A ladder of bounds on the lowest ¹A′, ³A′ and ³A″ levels of He₂H³⁺ (triangle with sides R and 3R/2 at 120°, R = 1.25 bohr)

Two electrons move in the continuum around fixed nuclei: He(1) is a distance R from H and He(2) is 3R/2 from it, at an angle of 120°, where R = 1.25. In atomic units Ĥ = h₁ + h₂ + 1/r₁₂, with h = −∇²/2 − 2/r_He(1) − 1/r_H − 2/r_He(2). Energies omit the nuclear repulsion, 2/1.25 + 2/1.875 + 4/2.724 ≈ 4.135. The point group is Cs, with He(1) at (1.30, 0, 0), H at (0.22, −0.63, 0) and He(2) at (−1.41, 0.31, 0). In each of the sectors ¹A′ (totally symmetric), ³A′ and ³A″ (transforming like z), the levels are E₀ ≤ E₁ ≤ …, with each multiplet counted once. Enclose E₀.

Bounds are rounded outwards (lower ones and ρ down, upper ones up). Percentage gaps come from the printed numbers.

The simplest bound unites the centres. With the hydrogen-like g_A = −∇²/2 − 5/r_A, h = (2/5)g_He(1) + (1/5)g_H + (2/5)g_He(2), so dropping the repulsion and filling each g's shells gives at least −25 for singlets (1s²) and −15.625 for triplets (1s 2s). The states of h below −0.9 are counted by the eigenvalues above 1 of its Birman–Schwinger kernel. Expanding that in 1518 Sturmians, with a bound on the rest, shows that eigenvalue number 16 is at most 0.972, so there are only 15: 11×a′ + 4×a″. Gaussian orbitals |i⟩ approximate those, and 8×a′ + 4×a″ more allow for correlation. Bounds on their residuals prove h ≥ Σ eᵢ|i⟩⟨i| − 0.9(1 − P), where P projects on all 27. These are the main ones used below, with their radius about the centre of charge, their mean inverse distance from each kind of centre (which shows where they sit) and their e:

orbital | √⟨r²⟩ | ⟨1/r_He(1)⟩ | ⟨1/r_H⟩ | ⟨1/r_He(2)⟩ | e
1a′ | 1.36 | 1.72 | 0.98 | 0.52 | −3.653
2a′ | 1.58 | 0.60 | 0.59 | 1.82 | −3.274
3a′ | 1.53 | 0.89 | 1.20 | 0.66 | −2.235
1a″ | 1.93 | 0.58 | 0.63 | 0.49 | −1.807
4a′ | 1.9 | 0.63 | 0.60 | 0.57 | −1.780
2a″ | 2.5 | 0.48 | 0.46 | 0.53 | −1.351
3a″ | 2.9 | 0.38 | 0.42 | 0.36 | −1.107

¹A′ has 19·20/2 (a′⊗a′) + 8·9/2 (a″⊗a″) = 226 configurations. ³A′ has 19·18/2 (a′⊗a′) + 8·7/2 (a″⊗a″) = 199 configurations. ³A″ has 19·8 (a′⊗a″) = 152 configurations. Without repulsion a configuration has its bare energy, the sum of its e. A state with an electron outside P is only known to lie above −3.653 − 0.9 = −4.553, a ceiling on every bound from these orbitals. Bazley's projection restores part of the repulsion: by Cauchy–Schwarz, 1/r₁₂ is at least the operator that is (Q r₁₂ Q)⁻¹ on a set Q of configurations and 0 elsewhere, so that replacement lowers every level.

Alone in Q, a configuration is lifted by 1/⟨r₁₂⟩, which is less than its true ⟨1/r₁₂⟩, while the others stay at their bare energies. The lowest few are:

sector | configuration | bare | ⟨r₁₂⟩ | bare + 1/⟨r₁₂⟩ | ⟨1/r₁₂⟩
¹A′ | (1a′)² | −3.653 − 3.653 = −7.306 | 1.326 | −6.55 | 1.07
¹A′ | 1a′ 2a′ | −3.653 − 3.274 = −6.927 | 2.033 | −6.44 | 0.723
¹A′ | (2a′)² | −3.274 − 3.274 = −6.548 | 1.436 | −5.85 | 1.09
¹A′ | 1a′ 3a′ | −3.653 − 2.235 = −5.888 | 1.621 | −5.27 | 0.904
³A′ | 1a′ 2a′ | −3.653 − 3.274 = −6.927 | 2.570 | −6.54 | 0.425
³A′ | 1a′ 3a′ | −3.653 − 2.235 = −5.888 | 1.915 | −5.37 | 0.609
³A′ | 2a′ 3a′ | −3.274 − 2.235 = −5.509 | 2.295 | −5.07 | 0.513
³A′ | 1a′ 4a′ | −3.653 − 1.780 = −5.433 | 2.168 | −4.97 | 0.545
³A″ | 1a′ 1a″ | −3.653 − 1.807 = −5.460 | 2.221 | −5.01 | 0.528
³A″ | 2a′ 1a″ | −3.274 − 1.807 = −5.081 | 2.429 | −4.67 | 0.478
³A″ | 1a′ 2a″ | −3.653 − 1.351 = −5.004 | 2.699 | −4.63 | 0.448
³A″ | 1a′ 3a″ | −3.653 − 1.107 = −4.760 | 2.989 | −4.43 | 0.386

With Q made of all configurations of the lowest orbitals (11 s in all), each sector's first two levels are bounded as follows:

orbitals | size of Q in ¹A′ | E₀ ≥ | E₁ ≥ | size of Q in ³A′ | E₀ ≥ | E₁ ≥ | size of Q in ³A″ | E₀ ≥ | E₁ ≥
1 | 1 | −6.927 | −6.553 | 0 | −6.927 | −5.888 | 0 | −5.460 | −5.081
2 | 3 | −6.627 | −6.258 | 1 | −6.538 | −5.888 | 0 | −5.460 | −5.081
3 | 6 | −6.622 | −6.239 | 3 | −6.530 | −5.433 | 0 | −5.460 | −5.081
4 | 7 | −6.620 | −6.238 | 3 | −6.530 | −5.433 | 3 | −5.010 | −5.004
6 | 16 | −6.610 | −6.224 | 10 | −6.524 | −5.357 | 5 | −5.005 | −5.004
9 | 31 | −6.610 | −6.211 | 22 | −6.522 | −5.352 | 14 | −5.001 | −4.760
15 | 76 | −6.608 | −6.207 | 61 | −6.521 | −5.343 | 44 | −4.992 | −4.675
21 | 141 | −6.599 | −6.173 | 120 | −6.516 | −5.332 | 90 | −4.988 | −4.668
27 | 226 | −6.594 | −6.150 | 199 | −6.514 | −5.318 | 152 | −4.978 | −4.663

For a normalized ψ of K symmetrized correlated Gaussians, λ = ⟨Ĥ⟩ is an upper bound and r = (Ĥ − λ)ψ is the residual. If λ < ρ ≤ E₁, then (Ĥ − E₀)(Ĥ − ρ) ≥ 0, which gives Temple's E₀ ≥ λ − ‖r‖²/(ρ − λ). Even with half its kinetic energy, h is certified to stay above −6.2. So with T the electrons' kinetic energy and any s > 0, Ĥ + c ≥ (T + s)/2 for c = 12.4 + s/2. Dividing the product by Ĥ + c discounts the residual's short wavelengths, and gives the weighted bound E₀ ≥ λ − μ(ρ + c)/(ρ − λ) for a certified μ ≥ 2⟨r|(T + s)⁻¹|r⟩. Both norms are rounded up far enough to cover the rounding of λ.

¹A′ has ρ = −6.15, s = 2 and c = 13.4:

K | λ | ‖r‖² | μ | Temple's bound | weighted bound | seconds
4 | −6.435 | 7.92 | 0.232 | −34.3 | −12.337 | 0.07
8 | −6.526 | 6.15 | 0.101 | −22.9 | −8.474 | 0.2
16 | −6.564 | 3.26 | 0.0321 | −14.44 | −7.127 | 0.3
32 | −6.577 | 2.12 | 0.00708 | −11.55 | −6.698 | 0.9
64 | −6.5798 | 0.928 | 0.00106 | −8.74 | −6.5977 | 1.8
128 | −6.58025 | 0.338 | 0.000107 | −7.366 | −6.58206 | 5.7
256 | −6.580292 | 0.160 | 1.27×10⁻⁵ | −6.953 | −6.580506 | 27

In the last row ρ − λ = 0.430292, so the weighted bound subtracts 1.27×10⁻⁵·7.25/0.430292 ≤ 0.000214.

³A′ has ρ = −5.318, s = 2 and c = 13.4:

K | λ | ‖r‖² | μ | Temple's bound | weighted bound | seconds
4 | −6.403 | 7.82 | 0.193 | −13.62 | −7.841 | 0.09
8 | −6.477 | 5.43 | 0.0571 | −11.17 | −6.876 | 0.2
16 | −6.5015 | 2.83 | 0.0133 | −8.90 | −6.5924 | 0.4
32 | −6.5065 | 1.65 | 0.00278 | −7.90 | −6.5255 | 0.9
64 | −6.50752 | 0.683 | 0.000350 | −7.082 | −6.50990 | 2.8
128 | −6.507650 | 0.285 | 4.09×10⁻⁵ | −6.748 | −6.507928 | 8.1
256 | −6.5076629 | 0.114 | 4.75×10⁻⁶ | −6.6035 | −6.5076952 | 24

In the last row ρ − λ = 1.1896629, so the weighted bound subtracts 4.75×10⁻⁶·8.082/1.1896629 ≤ 0.0000323.

³A″ has ρ = −4.663, s = 2 and c = 13.4:

K | λ | ‖r‖² | μ | Temple's bound | weighted bound | seconds
4 | −4.881 | 3.07 | 0.115 | −19.0 | −9.490 | 0.09
8 | −4.941 | 2.75 | 0.0524 | −14.84 | −6.588 | 0.2
16 | −4.962 | 1.38 | 0.0157 | −9.58 | −5.421 | 0.5
32 | −4.9690 | 0.936 | 0.00443 | −8.03 | −5.0955 | 1.2
64 | −4.9706 | 0.488 | 0.000881 | −6.56 | −4.9957 | 2.9
128 | −4.97094 | 0.181 | 0.000171 | −5.559 | −4.97580 | 9.0
256 | −4.97100 | 0.0861 | 3.75×10⁻⁵ | −5.251 | −4.97207 | 40

In the last row ρ − λ = 0.30800, so the weighted bound subtracts 3.75×10⁻⁵·8.737/0.30800 ≤ 0.00107.

Here are the lower bounds together. In brackets is each one's gap to the best upper bound, relative to the ionization energy (the ion's ground energy, from a separate trial function, less this level's upper bound: −3.652 + 6.580 = 2.928 for ¹A′, −3.652 + 6.507 = 2.855 for ³A′, −3.652 + 4.971 = 1.319 for ³A″).

method | ¹A′ | ³A′ | ³A″
united centres | −25 (629%) | −15.625 (319%) | −15.625 (808%)
bare | −7.306 (25%) | −6.927 (15%) | −5.460 (37%)
Bazley, one configuration | −6.927 (12%) | −6.538 (1.1%) | −5.081 (8.3%)
Bazley, 27 orbitals | −6.594 (0.47%) | −6.514 (0.22%) | −4.978 (0.53%)
Temple | −6.953 (13%) | −6.6035 (3.4%) | −5.251 (21%)
weighted | −6.580506 (0.0073%) | −6.5076952 (0.0011%) | −4.97207 (0.081%)
E₀ ∈ | [−6.580506, −6.580292] | [−6.5076952, −6.5076629] | [−4.97207, −4.97100]

³A′ − ¹A′ is in [0.0725968, 0.0728431], and the first row whose bound on ³A′ proves that order is "Bazley, one configuration". ³A″ − ¹A′ is in [1.608222, 1.609506], and the first row whose bound on ³A″ proves that order is "bare". Adding at least 4.134 for the centres puts ¹A′ above −2.447, at least 1.553 above separated ground-state He⁺ + He⁺ + H⁺ (−2 − 2 = −4). Adding at least 4.134 for the centres puts ³A′ above −2.374, at least 1.626 above separated ground-state He⁺ + He⁺ + H⁺. The lowest triplet is ³A′, as the same methods give ³A″ ≥ −4.97207. The last trial functions have these means, which are not bounds (Σ runs over the electrons, and equivalent centres are averaged):

state | kinetic energy | r₁₂ | 1/r₁₂ | Σ1/r_He(1) | Σ1/r_H | Σ1/r_He(2)
¹A′ | 3.576 | 2.42 | 0.492 | 2.368 | 1.635 | 2.138
³A′ | 4.016 | 2.66 | 0.406 | 2.342 | 1.512 | 2.367
³A″ | 2.551 | 2.58 | 0.448 | 2.168 | 1.512 | 1.061